CH₃⁸⁺ as a long rectangle: a two-sided bound from Temple's inequality, with the next level bounded by Sturmians

An electron moves around these fixed nuclei, with positions (x, y, z) in bohr:
  1: charge 6 at (0.003, 0.001, 0)
  2: charge 1 at (0.003, −0.159, 0)
  3: charge 1 at (−0.317, 0.001, 0)
  4: charge 1 at (−0.317, −0.159, 0)
E is the ground-state energy. In atomic units, without the constant repulsion between the nuclei, H = −∇²/2 + V, where V is the sum over the nuclei of −(charge)/(distance from the nucleus). Write Δ for ∇².
A variational calculation with many Gaussians gives E ≈ −28.615 (computed). It guides the search, but the proof does not rely on it. The task is to bound E from both sides, without a basis set. Proved bounds are rounded outwards at each step, and the window comes from the printed bounds.

Let E₁ be the next level among states that are even in z, as the lowest one is. On these states (H − E)(H − E₁) ≥ 0, as no level lies between. For a trial state with mean ⟨H⟩ < E₁ and variance σ² = ⟨H²⟩ − ⟨H⟩², that gives
  ⟨H⟩ − σ²/(E₁ − ⟨H⟩) ≤ E ≤ ⟨H⟩ (Temple's inequality).
E₁ may be replaced by a proved lower bound that is still above ⟨H⟩, but not by a variational estimate, which is too high. So first bound E₁ from below.

Let T = (k² − ∇²)/2. By the Birman–Schwinger principle, H has as many levels below −k²/2 as −kT⁻¹V has eigenvalues above k. For one nucleus of charge Z, that operator's eigenvalues are Z/n, and its eigenfunctions are the Sturmians of shell n, which are hydrogen-like orbitals that all have the exponent k. Keep the shells n ≤ N on each nucleus, and raise its other eigenvalues to Z/(N + 1). In the inner product ⟨f|T|g⟩, that gives
  −kT⁻¹V ≤ C + F,
where the number C is the sum of Z/(N + 1) over the nuclei, and F is the sum of Z(1/n − 1/(N + 1)) times the projection on each shell that is kept. F has finite rank, so its eigenvalues are those of a small matrix of the Sturmians' overlaps. These are polynomials times exponentials, such as (1 + kR) exp(−kR) for two 1s Sturmians a distance R apart. If C plus F's second largest eigenvalue on these states is at most k, then E₁ ≥ −k²/2. Here are the smallest such k, rounded up, as shells are added:
  N | size of the matrix | C | k | F's two largest eigenvalues | −k²/2, rounded down
  1 | 4 | 4.500 | 5.11 | 3.639, 0.608 | −13.1
  2 | 16 | 3.000 | 4.77 | 5.110, 1.763 | −11.4
One more step, not shown, raises the bound by less than 5% of its distance from the computed E, so it is not kept. At k = 4.77, the condition was verified in interval arithmetic, which proves E₁ ≥ −11.4.

Terms that are alike share a coefficient, and are written as sums:
  Σ is over all the nuclei
  Σ_A is over nucleus 1
  Σ_B is over nucleus 2
  Σ_C is over nucleus 3
  Σ_D is over nucleus 4
  Σ_K is over the pair (1, 2), 0.16 apart
  Σ_L is over the pair (3, 4), 0.16 apart
  Σ_M is over the pair (1, 3), 0.32 apart
  Σ_N is over the pair (2, 4), 0.32 apart
  Σ_O is over the pair (1, 4), 0.36 apart
Inside a sum, a is the electron's distance from the first nucleus and b from the second. So |∇a| = 1 and Δa = 2/a, and c = ∇a·∇b is the cosine of the angle between the directions to the two nuclei. Also r² = x² + y² + z².

Now take ψ = P, with P a combination of Slater-like functions, so that Hψ = VP − ΔP/2. The variance is the mean square of Hψ/ψ − ⟨H⟩, the deviation of the local energy. The tables of regions show where that is large, but do not steer the search. Each round scans a fixed list of functions, with exponents and constants sized from the variational calculation, skipping any that are nearly combinations of those in use. Of the candidates that do not raise ⟨H⟩ too far, it keeps the one that gives the least σ². The others shown are sampled afterwards, favouring a low σ² or ⟨H⟩ but leaving out near-ties with the one kept. These rounds are only computed, and the last state is then treated rigorously.

Using the computed E, draw an exponent at random near 0.9√(−2E), and round it. Start with equal orbitals on all the nuclei, P = Σ(exp(−7.3a)).
Then ⟨H⟩ ≈ −22.6 and σ² ≈ 580. Temple's correction is about 580/11 ≈ 53.

Round 1. The variance comes from these regions:
  region | probability | share of σ² | mean deviation there
  within 0.05 of nucleus 1 | 1% | 4% | −47
  within 0.05 of nucleus 2 | 1% | 19% | 80
  within 0.05 of nucleus 3 | 1% | 23% | 90
  within 0.05 of nucleus 4 | 1% | 23% | 90
  in between | 83% | 30% | −1
  over 0.3 from every nucleus | 13% | 1% | −6
Some of the candidates have these Laplacians:
  f = Σ_A(a exp(−20a)), Δf = Σ_A((2/a − 80 + 400a) exp(−20a)).
  f = Σ_N(ab exp(−3.65a − 3.65b)), Δf = Σ_N((2a/b + 2b/a − 7.3a(2 + c) − 7.3b(2 + c) + 2c + 26.645ab(1 + c)) exp(−3.65a − 3.65b)).
  f = Σ_M(b² exp(−7.3a)), Δf = Σ_M((6 − 14.6b²/a + 53.29b² − 29.2bc) exp(−7.3a)).
  f = Σ_O(exp(−5.84a − 1.46b)), Δf = Σ_O((−11.68/a − 2.92/b + 2.1316(17 + 8c)) exp(−5.84a − 1.46b)).
  f = Σ_L(exp(−3.65a − 3.65b)/(a + b)), Δf = Σ_L((−7.3/(a(a + b)) − 7.3/(b(a + b)) + 26.645(1 + c)/(a + b) − 2/(a(a + b)²) − 2/(b(a + b)²) + 14.6(1 + c)/(a + b)² + 4(1 + c)/(a + b)³) exp(−3.65a − 3.65b)).
  f = Σ_A(exp(−7.3a)), Δf = Σ_A((53.29 − 14.6/a) exp(−7.3a)).
With the coefficients that minimize σ² for each of the 90 candidates, the results include:
  function | its coefficient | ⟨H⟩ | σ²
  Σ_A(a exp(−20a)) | no gain (meaning under about 1%)
  Σ_N(ab exp(−3.65a − 3.65b)) | 61 | −21.59 | 144
  Σ_M(b² exp(−7.3a)) | 65 | −22.59 | 190
  Σ_O(exp(−5.84a − 1.46b)) | 54 | −28.34 | 16.1
  y² exp(−7.3√(0.05 + r²))/(0.05 + r²) | 4.9 | −22.55 | 546
  Σ_L(exp(−3.65a − 3.65b)/(a + b)) | −0.15 | −24.42 | 370
  Σ_A(exp(−7.3a)) | 12 | −28.40 | 50.8
Keep Σ_O(exp(−5.84a − 1.46b)). Rounded, P = Σ(exp(−7.3a)) + 50 Σ_O(exp(−5.84a − 1.46b)).
Then ⟨H⟩ ≈ −28.34 and σ² ≈ 16. Temple's correction is about 16/17 ≈ 0.94.

Round 2. The variance comes from these regions:
  region | probability | share of σ² | mean deviation there
  within 0.05 of nucleus 1 | 2% | 8% | −5
  within 0.05 of nucleus 2 | 1% | 10% | −13
  within 0.05 of nucleus 4 | under 0.5% | 15% | 29
  over 0.3 from every nucleus | 13% | 1% | −0.3
  elsewhere | 84% | 66% | 0.2
Some of the candidates have these Laplacians:
  f = x exp(−10√(0.05 + r²)), Δf = (100r²x/(0.05 + r²) + 10r²x/((0.05 + r²)√(0.05 + r²)) − 50x/√(0.05 + r²)) exp(−10√(0.05 + r²)).
  f = Σ_L(exp(−5.84a − 1.46b)), Δf = Σ_L((−11.68/a − 2.92/b + 2.1316(17 + 8c)) exp(−5.84a − 1.46b)).
  f = Σ_O(exp(−3.65a − 3.65b)/(a + b)), Δf = Σ_O((−7.3/(a(a + b)) − 7.3/(b(a + b)) + 26.645(1 + c)/(a + b) − 2/(a(a + b)²) − 2/(b(a + b)²) + 14.6(1 + c)/(a + b)² + 4(1 + c)/(a + b)³) exp(−3.65a − 3.65b)).
  f = Σ_D(a² exp(−10a)), Δf = Σ_D((6 − 60a + 100a²) exp(−10a)).
  f = Σ_O(exp(−7.3b)/(0.5 + a)), Δf = Σ_O((−14.6/(b(0.5 + a)) + 53.29/(0.5 + a) − 2/(a(0.5 + a)²) + 14.6c/(0.5 + a)² + 2/(0.5 + a)³) exp(−7.3b)).
With the coefficients that minimize σ² for each of the 89 candidates, the results include:
  function | its coefficient | ⟨H⟩ | σ²
  x exp(−10√(0.05 + r²)) | 140 | −28.51 | 11.8
  Σ_L(exp(−5.84a − 1.46b)) | −0.68 | −28.36 | 15.8
  Σ_O(exp(−3.65a − 3.65b)/(a + b)) | −2.3 | −28.48 | 6.92
  Σ_D(a² exp(−10a)) | 46 | −28.29 | 15.4
  Σ_O(exp(−7.3b)/(0.5 + a)) | −1.2 | −28.43 | 9.83
Keep Σ_O(exp(−3.65a − 3.65b)/(a + b)). Rounded, P = Σ(exp(−7.3a)) + 40 Σ_O(exp(−5.84a − 1.46b)) − 2.3 Σ_O(exp(−3.65a − 3.65b)/(a + b)).
Then ⟨H⟩ ≈ −28.48 and σ² ≈ 7.0. Temple's correction is about 7.0/17 ≈ 0.41.

Round 3. The variance comes from these regions:
  region | probability | share of σ² | mean deviation there
  within 0.05 of nucleus 1 | 2% | 22% | −6
  within 0.05 of nucleus 2 | 1% | 12% | −9
  within 0.05 of nucleus 3 | under 0.5% | 2% | 6
  within 0.05 of nucleus 4 | under 0.5% | 1% | −1
  in between | 83% | 61% | 0.2
  over 0.3 from every nucleus | 14% | 2% | 0.4
Some of the candidates have these Laplacians:
  f = Σ_M((a² − b²) exp(−10a)), Δf = Σ_M((−60a + 20b²/a + 100a² − 100b² + 40bc) exp(−10a)).
  f = Σ_K(exp(−3.65a − 7.3b)), Δf = Σ_K((−7.3/a − 14.6/b + 13.3225(5 + 4c)) exp(−3.65a − 7.3b)).
  f = Σ_O((a² − b²) exp(−10a)), Δf = Σ_O((−60a + 20b²/a + 100a² − 100b² + 40bc) exp(−10a)).
  f = Σ_M(exp(−7.3a)/(0.2 + b)), Δf = Σ_M((−14.6/(a(0.2 + b)) + 53.29/(0.2 + b) − 2/(b(0.2 + b)²) + 14.6c/(0.2 + b)² + 2/(0.2 + b)³) exp(−7.3a)).
  f = Σ_M((a − b) exp(−7.3a)), Δf = Σ_M((2/a − 14.6(a − b)/a − 2/b + 14.6(c − 1) + 53.29(a − b)) exp(−7.3a)).
With the coefficients that minimize σ² for each of the 88 candidates, the results include:
  function | its coefficient | ⟨H⟩ | σ²
  Σ_M((a² − b²) exp(−10a)) | −17 | −28.55 | 3.09
  Σ_K(exp(−3.65a − 7.3b)) | 1.9 | −28.51 | 5.69
  Σ_O((a² − b²) exp(−10a)) | −13 | −28.54 | 3.67
  Σ_M(exp(−7.3a)/(0.2 + b)) | 0.51 | −28.49 | 6.68
  Σ_M((a − b) exp(−7.3a)) | −5.2 | −28.55 | 3.39
  x exp(−10√(0.05 + r²)) | 60 | −28.56 | 5.03
Keep Σ_M((a² − b²) exp(−10a)). Rounded, P = Σ(exp(−7.3a)) + 40 Σ_O(exp(−5.84a − 1.46b)) − 2.1 Σ_O(exp(−3.65a − 3.65b)/(a + b)) − 20 Σ_M((a² − b²) exp(−10a)).
Then ⟨H⟩ ≈ −28.56 and σ² ≈ 3.2. Temple's correction is about 3.2/17 ≈ 0.19.

Round 4. The variance comes from these regions:
  region | probability | share of σ² | mean deviation there
  within 0.05 of nucleus 1 | 2% | 5% | 1.3
  within 0.05 of nucleus 2 | 1% | 31% | −10
  within 0.05 of nucleus 3 | under 0.5% | 4% | 6
  within 0.05 of nucleus 4 | under 0.5% | 2% | 3
  in between | 83% | 56% | within ±0.05
  over 0.3 from every nucleus | 14% | 2% | 0.1
Some of the candidates have these Laplacians:
  f = exp(−10√(0.1 + r²)), Δf = (100r²/(0.1 + r²) + 10r²/((0.1 + r²)√(0.1 + r²)) − 30/√(0.1 + r²)) exp(−10√(0.1 + r²)).
  f = Σ_B(exp(−7.3a)), Δf = Σ_B((53.29 − 14.6/a) exp(−7.3a)).
  f = Σ_L(exp(−3.65a − 3.65b)), Δf = Σ_L((−7.3/a − 7.3/b + 26.645(1 + c)) exp(−3.65a − 3.65b)).
  f = Σ_K(a² exp(−7.3b)), Δf = Σ_K((6 − 14.6a²/b + 53.29a² − 29.2ac) exp(−7.3b)).
With the coefficients that minimize σ² for each of the 87 candidates, the results include:
  function | its coefficient | ⟨H⟩ | σ²
  Σ_K(exp(−3.65a − 7.3b)) | 2.7 | −28.586 | 1.18
  Σ_A(exp(−7.3a)) | 1.2 | −28.558 | 3.06
  exp(−10√(0.1 + r²)) | 9.9 | −28.568 | 2.90
  Σ_B(exp(−7.3a)) | 1.7 | −28.583 | 1.43
  Σ_L(exp(−3.65a − 3.65b)) | −1.4 | −28.590 | 1.73
  Σ_K(a² exp(−7.3b)) | −2.2 | −28.558 | 3.06
Keep Σ_K(exp(−3.65a − 7.3b)). Rounded, P = Σ(exp(−7.3a)) + 56 Σ_O(exp(−5.84a − 1.46b)) − 2.7 Σ_O(exp(−3.65a − 3.65b)/(a + b)) − 30 Σ_M((a² − b²) exp(−10a)) + 2.7 Σ_K(exp(−3.65a − 7.3b)).
Then ⟨H⟩ ≈ −28.588 and σ² ≈ 1.2. Temple's correction is about 1.2/17 ≈ 0.071.

Round 5. The variance comes from these regions:
  region | probability | share of σ² | mean deviation there
  within 0.05 of nucleus 1 | 3% | 12% | 1.3
  within 0.05 of nucleus 2 | 1% | 2% | −0.1
  within 0.05 of nucleus 3 | under 0.5% | 1% | −1.6
  within 0.05 of nucleus 4 | under 0.5% | 6% | −2
  in between | 83% | 73% | within ±0.05
  over 0.3 from every nucleus | 13% | 6% | −0.1
Some of the candidates have these Laplacians:
  f = x exp(−10√(0.1 + r²)), Δf = (100r²x/(0.1 + r²) + 10r²x/((0.1 + r²)√(0.1 + r²)) − 50x/√(0.1 + r²)) exp(−10√(0.1 + r²)).
  f = Σ_C(a³ exp(−7.3a)), Δf = Σ_C((12a − 58.4a² + 53.29a³) exp(−7.3a)).
With the coefficients that minimize σ² for each of the 86 candidates, the results include:
  function | its coefficient | ⟨H⟩ | σ²
  x exp(−10√(0.1 + r²)) | 93 | −28.602 | 0.743
  Σ_C(a³ exp(−7.3a)) | no gain
  Σ_L(exp(−3.65a − 3.65b)/(a + b)) | 0.091 | −28.591 | 1.08
Keep x exp(−10√(0.1 + r²)). Rounded, P = Σ(exp(−7.3a)) + 60 Σ_O(exp(−5.84a − 1.46b)) − 2.7 Σ_O(exp(−3.65a − 3.65b)/(a + b)) − 26 Σ_M((a² − b²) exp(−10a)) + 3 Σ_K(exp(−3.65a − 7.3b)) + 90x exp(−10√(0.1 + r²)).
Then ⟨H⟩ ≈ −28.602 and σ² ≈ 0.76. Temple's correction is about 0.76/17 ≈ 0.045.
One more round still finds a gain, but only five rounds were planned, so stop here.

For the last state kept, integration with interval arithmetic on boxes, with separate bounds at the nuclei and far away, gives −28.6055 ≤ ⟨H⟩ ≤ −28.5976 and σ² ≤ 0.763. Temple's correction is at most 0.763/17.1 ≤ 0.0447, which proves −28.6502 ≤ E ≤ −28.5976, a window of 0.053.